Lowest level of a dodecomino with repulsive, free and hard walls

A B · ·
C D E ·
F G H I
J K L ·

In the union of these 12 unit squares, a particle has the energy ∫|∇ψ|² + ∮αψ², so that ∂ψ/∂n + αψ = 0 on the boundary. Here α = ∞ (hard, ψ = 0) along the top of AB; α = 0 (free, or Neumann) along the bottom of JKL and the right of E; and α = 5 on every other wall. Bound the lowest eigenvalue λ, in the continuum. Also bound s = ∫ψ² over the walls with α = 5, for the normalized ground state.

Bounds are rounded outwards (lower ones down, upper ones up). Gaps and the bounds on s come from the printed numbers.

Along a straight run of squares, the energy per unit probability is at least the lowest level of an interval with the same length and end coefficients.

direction | runs | length | α at the ends | level ≥
along x | AB | 2 | 5, 5 | 1.726
along x | CDE | 3 | 0, 5 | 0.241
along x | FGHI | 4 | 5, 5 | 0.510
along x | JKL | 3 | 5, 5 | 0.856
along y | ACFJ, BDGK | 4 | 0, ∞ | 0.154
along y | EHL | 3 | 0, 5 | 0.241
along y | I | 1 | 5, 5 | 5.218

No square's two runs are cheaper than C's, so slicing gives λ ≥ 0.395.

From above, try a piecewise bilinear ψ with these corner values:

 0  0  0  ·  ·
 1  6  3  2  ·
 3 13 13  5  0
 4 18 18  4  0
 4 20 20  4  ·

Summed over A to L, ∫|∇ψ|² = (136 + 144 + 484 + 456 + 424 + 934 + 150 + 786 + 124 + 1360 + 24 + 1360)/6 = 3191/3 and ∫ψ² = (172 + 252 + 1426 + 2982 + 1390 + 3712 + 8724 + 3984 + 244 + 5440 + 13008 + 5440)/36 = 23387/18. The integral of ψ² is 72 where α = 5. So λ ≤ 25626/23387 ≤ 1.096.

Hersch's method gives each shared edge its own number p, and adds p∫ψ² over that edge to the energy on one side and −p∫ψ² on the other, which changes nothing in total. Each square then separates into intervals with these Robin coefficients at their ends (α at walls), and λ is at least the lowest square's level. The table gives each interval's two coefficients and its ground state, with rounded constants and coordinates measured within the square, and adds up the exact levels, each rounded down.

square | x ends: ground state | y ends: ground state | level ≥
A | (5, −0.45): sin(0.938x + 0.19) | (−0.97, ∞): sin(0.299(1−y)) | 0.879 + 0.089 = 0.968
B | (0.45, 5): sin(1.55(1−x) + 0.30) | (−1.44, ∞): sinh(1.20(1−y)) | 2.408 − 1.442 = 0.966
C | (5, −0.45): sin(0.938x + 0.19) | (−0.44, 0.97): sin(0.296(1−y) + 0.30) | 0.879 + 0.087 = 0.966
D | (0.45, 0.36): cos(0.870x − 0.48) | (−0.48, 1.44): sin(0.451(1−y) + 0.30) | 0.756 + 0.202 = 0.958
E | (−0.36, 0): cosh(0.638(1−x)) | (−0.2, 5): sin(1.17(1−y) + 0.23) | −0.408 + 1.372 = 0.964
F | (5, −0.49): sin(0.892x + 0.18) | (−0.18, 0.44): cos(0.408y + 0.42) | 0.795 + 0.166 = 0.961
G | (0.49, 0.28): cos(0.845x − 0.53) | (−0.14, 0.48): cos(0.495y + 0.28) | 0.714 + 0.244 = 0.958
H | (−0.28, 2.09): sin(0.865(1−x) + 0.39) | (0.02, 0.2): cos(0.457y − 0.044) | 0.748 + 0.208 = 0.956
I | (−2.09, 5): sinh(2.06(1−x) + 0.44) | (5, 5): sin(2.28y + 0.43) | −4.253 + 5.218 = 0.965
J | (5, −0.49): sin(0.892x + 0.18) | (0, 0.18): cos(0.412y) | 0.795 + 0.169 = 0.964
K | (0.49, 0.4): cos(0.909x − 0.49) | (0, 0.14): cos(0.366y) | 0.826 + 0.133 = 0.959
L | (−0.4, 5): sin(0.992(1−x) + 0.20) | (0, −0.02): cosh(0.142y) | 0.983 − 0.021 = 0.962

Hence λ ≥ 0.956, set by H. Subdividing tightens this. Each row below uses the optimal p on its grid for the lower bound, and Rayleigh–Ritz with piecewise biquadratic functions for the upper one. Graded parts grow as 1:3:5:… from both ends.

parts per side | numbers p | functions | lower | upper | gap/upper | time
1 | 16 | 60 | 0.961 | 0.989 | 2.8% | 8 ms
2 equal | 80 | 216 | 0.968 | 0.983 | 1.5% | 20 ms
4 graded | 352 | 816 | 0.9767 | 0.9806 | 0.40% | 40 ms
8 graded | 1472 | 3168 | 0.9791 | 0.9802 | 0.11% | 0.1 s
16 graded | 6016 | 12480 | 0.97981 | 0.98008 | 0.028% | 0.6 s

If α = 5 is changed to β, the old ground state shows that the new level is at most 0.98008 + (β − 5)s.

β | lower | upper | hence
2.5 | 0.81806 | 0.81833 | s ≤ 0.0649
4.5 | 0.95816 | 0.95859 | s ≤ 0.0439
5.5 | 0.99800 | 0.99850 | s ≥ 0.0358
7.5 | 1.0510 | 1.0517 | s ≥ 0.0283

The best biquadratic trial state has s = 0.0397, with 45.3% along the left of ACFJ, 27.7% along the right of L, 11.8% along the top of E, 6.3% along the top of I and 8.9% along the other three.